H₆⁵⁺ as a regular octahedron: a two-sided bound from Temple's inequality, with the next level bounded by Sturmians

An electron moves around these fixed nuclei, with positions (x, y, z) in bohr:
  1: charge 1 at (0.495, 0, 0)
  2: charge 1 at (0, 0.495, 0)
  3: charge 1 at (−0.495, 0, 0)
  4: charge 1 at (0, −0.495, 0)
  5: charge 1 at (0, 0, 0.495)
  6: charge 1 at (0, 0, −0.495)
E is the ground-state energy. In atomic units, without the constant repulsion between the nuclei, H = −∇²/2 + V, where V is the sum over the nuclei of −(charge)/(distance from the nucleus). Write Δ for ∇².
A variational calculation with many Gaussians gives E ≈ −7.273 (computed). It guides the search, but the proof does not rely on it. The task is to bound E from both sides, without a basis set. Proved bounds are rounded outwards at each step, and the window comes from the printed bounds.

Let E₁ be the next level among states that are even in x, y and z, as the lowest one is. On these states (H − E)(H − E₁) ≥ 0, as no level lies between. For a trial state with mean ⟨H⟩ < E₁ and variance σ² = ⟨H²⟩ − ⟨H⟩², that gives
  ⟨H⟩ − σ²/(E₁ − ⟨H⟩) ≤ E ≤ ⟨H⟩ (Temple's inequality).
E₁ may be replaced by a proved lower bound that is still above ⟨H⟩, but not by a variational estimate, which is too high. So first bound E₁ from below.

Let T = (k² − ∇²)/2. By the Birman–Schwinger principle, H has as many levels below −k²/2 as −kT⁻¹V has eigenvalues above k. For one nucleus of charge Z, that operator's eigenvalues are Z/n, and its eigenfunctions are the Sturmians of shell n, which are hydrogen-like orbitals that all have the exponent k. Keep the shells n ≤ N on each nucleus, and raise its other eigenvalues to Z/(N + 1). In the inner product ⟨f|T|g⟩, that gives
  −kT⁻¹V ≤ C + F,
where the number C is the sum of Z/(N + 1) over the nuclei, and F is the sum of Z(1/n − 1/(N + 1)) times the projection on each shell that is kept. F has finite rank, so its eigenvalues are those of a small matrix of the Sturmians' overlaps. These are polynomials times exponentials, such as (1 + kR) exp(−kR) for two 1s Sturmians a distance R apart. If C plus F's second largest eigenvalue on these states is at most k, then E₁ ≥ −k²/2. Here are the smallest such k, rounded up, as shells are added:
  N | size of the matrix | C | k | F's two largest eigenvalues | −k²/2, rounded down
  1 | 3 | 3.000 | 3.25 | 1.258, 0.248 | −5.3
  2 | 9 | 2.000 | 2.44 | 2.568, 0.430 | −3.0
One more step, not shown, raises the bound by less than 5% of its distance from the computed E, so it is not kept. At k = 2.44, the condition was verified in interval arithmetic, which proves E₁ ≥ −3.

Terms that are alike share a coefficient, and are written as sums:
  Σ is over all the nuclei
  Σ_K is over the pairs (1, 2), (1, 4), (1, 5), (1, 6), (2, 3), (2, 5), (2, 6), (3, 4), (3, 5), (3, 6), (4, 5) and (4, 6), 0.70 apart
  Σ_L is over the pairs (1, 3), (2, 4) and (5, 6), 0.99 apart
Inside a sum, a is the electron's distance from the first nucleus and b from the second. So |∇a| = 1 and Δa = 2/a, and c = ∇a·∇b is the cosine of the angle between the directions to the two nuclei. Also r² = x² + y² + z².

Now take ψ = P, with P a combination of Slater-like functions, so that Hψ = VP − ΔP/2. The variance is the mean square of Hψ/ψ − ⟨H⟩, the deviation of the local energy. The tables of regions show where that is large, but do not steer the search. Each round scans a fixed list of functions, with exponents and constants sized from the variational calculation, skipping any that are nearly combinations of those in use. Of the candidates that do not raise ⟨H⟩ too far, it keeps the one that gives the least σ². The others shown are sampled afterwards, favouring a low σ² or ⟨H⟩ but leaving out near-ties with the one kept. These rounds are only computed, and the last state is then treated rigorously.

Using the computed E, draw an exponent at random near 0.9√(−2E), and round it. Start with equal orbitals on all the nuclei, P = Σ(exp(−3.6a)).
Then ⟨H⟩ ≈ −7.0 and σ² ≈ 21. Temple's correction is about 21/4.0 ≈ 5.3.

Round 1. The variance comes from these regions:
  region | probability | share of σ² | mean deviation there
  within 0.3 of a nucleus | 38% | 91% | 2
  in between | 61% | 9% | −1.4
  over 1 from every nucleus | 1% | under 0.5% | −0.6
Some of the candidates have these Laplacians:
  f = Σ_K(exp(−0.72a − 2.88b) + exp(−2.88a − 0.72b)), Δf = Σ_K((−1.44/a − 5.76/b + 0.5184(17 + 8c)) exp(−0.72a − 2.88b) + (−5.76/a − 1.44/b + 0.5184(17 + 8c)) exp(−2.88a − 0.72b)).
  f = Σ_L(ab exp(−5a − 5b)), Δf = Σ_L((2a/b + 2b/a − 10a(2 + c) − 10b(2 + c) + 2c + 50ab(1 + c)) exp(−5a − 5b)).
  f = Σ_K(exp(−3a − 3b)), Δf = Σ_K((−6/a − 6/b + 18 + 18c) exp(−3a − 3b)).
  f = Σ_K(exp(−1.8a − 1.8b)), Δf = Σ_K((−3.6/a − 3.6/b + 6.48(1 + c)) exp(−1.8a − 1.8b)).
With the coefficients that minimize σ² for each of the 61 candidates, the results include:
  function | its coefficient | ⟨H⟩ | σ²
  Σ_K(exp(−0.72a − 2.88b) + exp(−2.88a − 0.72b)) | −0.65 | −7.261 | 0.193
  Σ_L(ab exp(−5a − 5b)) | 250 | −7.036 | 4.10
  Σ_K(exp(−3a − 3b)) | no gain (meaning under about 1%)
  Σ_K(exp(−1.8a − 1.8b)) | −5.7 | −7.261 | 0.155
Keep Σ_K(exp(−1.8a − 1.8b)). Rounded, P = Σ(exp(−3.6a)) − 6 Σ_K(exp(−1.8a − 1.8b)).
Then ⟨H⟩ ≈ −7.261 and σ² ≈ 0.16. Temple's correction is about 0.16/4.3 ≈ 0.037.

Round 2. The variance comes from these regions:
  region | probability | share of σ² | mean deviation there
  within 0.3 of a nucleus | 35% | 60% | 0.3
  in between | 64% | 39% | −0.14
  over 1 from every nucleus | 1% | 1% | −0.29
Some of the candidates have these Laplacians:
  f = exp(−3.6√(1 + r²)), Δf = (12.96r²/(1 + r²) + 3.6r²/((1 + r²)√(1 + r²)) − 10.8/√(1 + r²)) exp(−3.6√(1 + r²)).
  f = Σ_L(b² exp(−3.6a) + a² exp(−3.6b)), Δf = Σ_L((6 − 7.2b²/a + 12.96b² − 14.4bc) exp(−3.6a) + (6 − 7.2a²/b + 12.96a² − 14.4ac) exp(−3.6b)).
  f = exp(−6√(1 + r²)), Δf = (36r²/(1 + r²) + 6r²/((1 + r²)√(1 + r²)) − 18/√(1 + r²)) exp(−6√(1 + r²)).
With the coefficients that minimize σ² for each of the 58 candidates, the results include:
  function | its coefficient | ⟨H⟩ | σ²
  exp(−3.6√(1 + r²)) | 840 | −7.2720 | 0.0204
  Σ_L(b² exp(−3.6a) + a² exp(−3.6b)) | −0.42 | −7.2713 | 0.0351
  exp(−6√(1 + r²)) | no gain
  Σ_K(exp(−3.6b)/(2 + a) + exp(−3.6a)/(2 + b)) | −0.82 | −7.2724 | 0.0235
  Σ_K(exp(−3.6b)/(0.5 + a) + exp(−3.6a)/(0.5 + b)) | −0.47 | −7.2723 | 0.0250
Keep exp(−3.6√(1 + r²)). Rounded, P = Σ(exp(−3.6a)) + 35 Σ_K(exp(−1.8a − 1.8b)) + 840 exp(−3.6√(1 + r²)).
Then ⟨H⟩ ≈ −7.2720 and σ² ≈ 0.020. Temple's correction is about 0.020/4.3 ≈ 0.0047.
One more round finds a smaller σ², but it is below the search's preset floor on σ², so that state is not kept, and the search stops.

For the last state kept, integration with interval arithmetic on boxes, with separate bounds at the nuclei and far away, gives −7.27242 ≤ ⟨H⟩ ≤ −7.27162 and σ² ≤ 0.0206. Temple's correction is at most 0.0206/4.27 ≤ 0.00483, which proves −7.27725 ≤ E ≤ −7.27162, a window of 0.0056.